Handy–Bessis bounds for the potential 1/r³ + 0.1r² (three dimensions, ℓ = 0)

A particle in three dimensions has H = ½p² + V(r), with V = 1/r³ + 0.1r² and ħ = m = 1. Its angular momentum is ℓ = 0. Bound the lowest level of this sector, E₀.

Bounds, including derived ones, are rounded outwards (lower ones down, upper ones up). Widths and widening factors come from the printed numbers, and keep two significant digits.

The reduced radial function u obeys −0.5u″ + Uu = Eu, with U = V, and vanishes at the origin faster than any power. The lowest state has no node, so μₜ = ∫rᵗu dr are the moments of a positive measure. For a test function h, (H − E)h = R with
  R = −0.5h″ + (0.1r² + r⁻³ − E)h.
At E = E₀, ∫Ru dr = 0. Taking h = rᵗ for any integer t gives
  0.1μₜ₊₂ − Eμₜ − 0.5t(t − 1)μₜ₋₂ + μₜ₋₃ = 0
With μ₀ = 1, in terms of E, μ₁, μ₋₁, μ₂ and μ₋₂,
  μ₋₃ = E − 0.1μ₂
  μ₋₄ = E − 0.1μ₁ + Eμ₋₁ − 0.1μ₂
  μ₃ = 10Eμ₁ − 10μ₋₂
  μ₋₅ = −0.1 + 3E − 0.3μ₁ + 3Eμ₋₁ − 0.3μ₂ + Eμ₋₂

Their Hankel matrix must be positive, also when weighted by r. Where that fails, some h has R > 0, which the integral above forbids at E₀. At E = 0.8,
  h = 2000r³ − 20000r² + 60000r − 44000 + 20000r⁻¹ − 3000r⁻² + 300r⁻³ + r⁻⁴
  h″ = 12000r − 40000 + 40000r⁻³ − 18000r⁻⁴ + 3600r⁻⁵ + 20r⁻⁶
  R = 200r⁵ − 2000r⁴ + 4400r³ + 11600r² − 52000r + 56900 − 35970r⁻¹ + 62400.1r⁻² − 64240r⁻³ + 28999.2r⁻⁴ − 4800r⁻⁵ + 290r⁻⁶ + r⁻⁷
R is positive for r > 0, with minimum 66 at r ≈ 1.88. As h > 0 too, the local energy E + R/h exceeds E, and E₀ > 0.8 (Barta).
The table has the best bounds found as more moments are used, each with an exactly checked h. Diagonalization guides the search for E. The interval's width is relative to the first excitation energy in this sector, E₁ − E₀ ≈ 0.942.

moments | matrix size | E₀ | width | seconds
r⁻⁴ to r² | 4 | ≥ 0.48 | — | 0.02
r⁻⁵ to r³ | 5 | ≥ 0.55 | — | 0.02
r⁻⁶ to r⁴ | 6 | ≥ 0.57 | — | 0.03
r⁻⁷ to r⁵ | 7 | ≥ 0.87 | — | 0.04
r⁻⁸ to r⁶ | 8 | [0.89, 1.53] | 0.68 | 0.05
r⁻⁹ to r⁷ | 9 | [0.89, 1.14] | 0.27 | 0.05
r⁻¹¹ to r⁹ | 11 | [1.012, 1.057] | 0.048 | 0.08
r⁻¹³ to r¹¹ | 13 | [1.0288, 1.039] | 0.011 | 0.1
r⁻¹⁵ to r¹³ | 15 | [1.0290, 1.0315] | 0.0027 | 0.2
r⁻¹⁷ to r¹⁵ | 17 | [1.03071, 1.03104] | 3.5×10⁻⁴ | 0.3
r⁻²¹ to r¹⁹ | 21 | [1.030843, 1.0308551] | 1.3×10⁻⁵ | 0.5

With moments from r⁻¹¹ to r⁹: leaving out the matrix weighted by r widens the interval to [0.75, 5.49], by a factor of 110.

Let E* be the lowest level for ℓ = 1. With test functions h,
  R = −0.5h″ + (0.1r² + r⁻² + r⁻³ − E)h
  0.1μₜ₊₂ − Eμₜ − 0.5(t + 1)(t − 2)μₜ₋₂ + μₜ₋₃ = 0
  μ₋₃ = E − 0.1μ₂ − μ₋₂
  μ₋₄ = −0.1μ₁ + Eμ₋₁
  μ₃ = 10Eμ₁ − 10μ₋₁ − 10μ₋₂
At E = 1,
  h = 500r³ − 5000r² + 15000r − 9400 + 3000r⁻¹ + r⁻⁴
  h″ = 3000r − 10000 + 6000r⁻³ + 20r⁻⁶
  R = 50r⁵ − 500r⁴ + 1000r³ + 4060r² − 15700r + 9900 + 7000r⁻¹ + 5600.1r⁻² − 9400r⁻³ + 2999r⁻⁴ − 9r⁻⁶ + r⁻⁷
R is positive for r > 0, with minimum 96 at r ≈ 2.28. Also h > 0, so E* > 1.
Moments from r⁻²¹ to r¹⁹ put E* in [1.275949, 1.2759683], and E* − E₀ in [0.2450939, 0.2451253].